Replacing the long-range repulsion in a C₁₁H₁₁ radical with one square by a short-range lower bound

The molecule is C₁₁H₁₁, with the SMILES [CH2]C=C(C=C)C=CC1=CC=C1. Its 11 carbons, numbered in that order, have one π orbital each, and the 11 bonds are 1–2–3–4–5, 6–7–8–9–10–11, 3–6 and 8–11. The Hamiltonian is H = −t Σ hᵢⱼ + U Σ nᵢ↑nᵢ↓ + Σ Vᵢⱼ(nᵢ − 1)(nⱼ − 1), where hᵢⱼ = Σσ (c†ᵢσ cⱼσ + h.c.) hops along a bond. Here t = 2.4 eV and U = 11.26 eV. The geometry is idealized as flat, with bonds of 1.4 Å, regular rings, radial bonds from the rings and 120° angles in the chains; 1–2–3–4, 6–3–4–5, 2–3–6–7, 3–6–7–8 and 6–7–8–11 are trans. The last sum has each pair of atoms once. At r Å apart, Vᵢⱼ is Ohno's form U/√(1 + (Ur/14.4)²) rounded to 0.01 eV, which at the shortest distances gives 7.59 eV at 1.40 Å, 6.11 eV at 1.98 Å and 5.25 eV at 2.425 Å.

E₀ is the lowest energy of this finite Pariser–Parr–Pople model with 11 π electrons. How much of the repulsion can a short-range model keep, while staying below it as an operator?

Bounds are rounded outwards (lower ones down, upper ones up), and the uniform repulsion W is rounded down. Errors come from the printed numbers.

Up to one-body terms the repulsion is ½Σᵢⱼ Vᵢⱼnᵢnⱼ, with Vᵢᵢ = U. Some of its rows are:
atom 1: 11.26, 7.59, 5.25, 3.67, 3.28, 4.68, 3.28, 2.77, 2.68, 2.15, 2.19
atom 2: 7.59, 11.26, 7.59, 5.25, 4.68, 5.25, 3.67, 2.87, 2.60, 2.13, 2.27
atom 3: 5.25, 7.59, 11.26, 7.59, 5.25, 7.59, 5.25, 3.67, 3.08, 2.50, 2.79
atom 4: 3.67, 5.25, 7.59, 11.26, 7.59, 5.25, 4.68, 3.28, 2.65, 2.28, 2.65
atom 5: 3.28, 4.68, 5.25, 7.59, 11.26, 3.67, 3.28, 2.51, 2.12, 1.87, 2.12
atom 6: 4.68, 5.25, 7.59, 5.25, 3.67, 11.26, 7.59, 5.25, 4.30, 3.24, 3.60

Put xᵢ = nᵢ − 1, so that Σxᵢ = 0; all eigenvalues below are on such neutral vectors. If V − W is positive semidefinite on them, dropping ½x·(V − W)x can only lower the energy. This is Onsager's argument, and it leaves the repulsion W and a one-body potential. The simpler model's ground state, tried in the full H, also gives an upper bound. A uniform on-site W can be as large as V's least eigenvalue, 1.810 eV, whose charge pattern is (0.11, −0.27, 0.49, −0.30, 0.12, −0.38, 0.36, −0.40, 0.25, −0.18, 0.21). With W = 1.8 eV, the dropped term's mean in H's numerical ground state is spread over V's eigenvectors as follows.

eigenvalue v | ⟨x²⟩ along it | ½(v − 1.8)⟨x²⟩
1.810 | 0.6719 | 0.003
2.012 | 0.5556 | 0.059
3.000 | 0.4858 | 0.291
3.333 | 0.5993 | 0.459
4.059 | 0.4565 | 0.516
5.147 | 0.3205 | 0.536
5.678 | 0.2980 | 0.578
10.106 | 0.1612 | 0.669
10.684 | 0.0776 | 0.345
22.475 | 0.0470 | 0.486

A small semidefinite program then chooses, for each of three ranges, a W that is positive semidefinite on neutral vectors and makes that mean nearly least, and V − W ⪰ 0 is checked exactly after rounding. The table has each entry where some W isn't 0.

atom or pair | V | W on-site | W up to one bond | W up to two bonds
1 | 11.26 | 5.66 | 5.86 | 6.40
2 | 11.26 | 0.40 | 4.59 | 4.24
3 | 11.26 | 2.09 | 3.95 | 6.01
4 | 11.26 | 0.50 | 4.09 | 5.72
5 | 11.26 | 5.75 | 6.29 | 7.28
6 | 11.26 | 0.93 | 3.95 | 4.86
7 | 11.26 | 3.37 | 5.01 | 4.53
8 | 11.26 | 0.25 | 2.65 | 6.44
9 | 11.26 | 2.65 | 4.67 | 6.57
10 | 11.26 | 2.03 | 6.53 | 8.00
11 | 11.26 | 3.00 | 4.95 | 7.68
1–2 | 7.59 | 0 | 1.94 | 1.97
2–3 | 7.59 | 0 | 1.30 | 2.16
3–4 | 7.59 | 0 | 0.98 | 2.57
3–6 | 7.59 | 0 | 1.03 | 2.12
4–5 | 7.59 | 0 | 1.84 | 3.15
6–7 | 7.59 | 0 | 1.65 | 1.71
7–8 | 7.59 | 0 | 1.35 | 2.18
8–9 | 7.59 | 0 | 0.26 | 3.01
8–11 | 7.59 | 0 | 0.48 | 3.55
9–10 | 7.59 | 0 | 2.03 | 3.86
10–11 | 7.59 | 0 | 2.42 | 4.22
1–3 | 5.25 | 0 | 0 | 0.92
2–4 | 5.25 | 0 | 0 | 0.09
2–6 | 5.25 | 0 | 0 | −0.12
3–5 | 5.25 | 0 | 0 | 1.29
3–7 | 5.25 | 0 | 0 | 0.35
4–6 | 5.25 | 0 | 0 | 0.41
6–8 | 5.25 | 0 | 0 | 0.58
7–9 | 4.99 | 0 | 0 | 0.08
7–11 | 4.99 | 0 | 0 | 0.58
8–10 | 6.11 | 0 | 0 | 2.36
9–11 | 6.11 | 0 | 0 | 2.13

Each interacting model's energy is certified by Barta's inequality in Lieb's cone of spin-reflection-positive states, in about 1.1 s. The best determinant found gives −20.905 eV, which is 1.402 eV above the last row's upper bound. Errors are measured from that bound, as shares of this correlation energy.

W | largest eigenvalue of V − W | dropped term's mean in H's state | Σ⟨nᵢ↑nᵢ↓⟩ in the simpler model | E₀ ≥ | E₀ ≤ | lower bound's error
none (Hartree) | 22.48 | 7.249 | 2.62 | −31.487 | −20.077 | 655%
uniform on-site | 20.68 | 3.942 | 2.29 | −27.059 | −21.236 | 339%
on-site | 20.36 | 3.024 | 2.15 | −25.966 | −21.423 | 261%
up to one bond | 15.16 | 1.195 | 1.99 | −23.657 | −22.106 | 96%
up to two bonds | 8.81 | 0.713 | 1.91 | −23.067 | −22.252 | 54%
all of V | 0.00 | 0.000 | 1.84 | −22.308 | −22.307 | –

Cutting V off in the fluctuations x, while keeping the one-body potential, isn't safe. Taking U alone or U and the bonds' Vᵢⱼ as W leaves least eigenvalues of −9.45 and −10.16 eV in V − W, and gives energies of about −13.043 and −29.907 eV, the first of which is above E₀.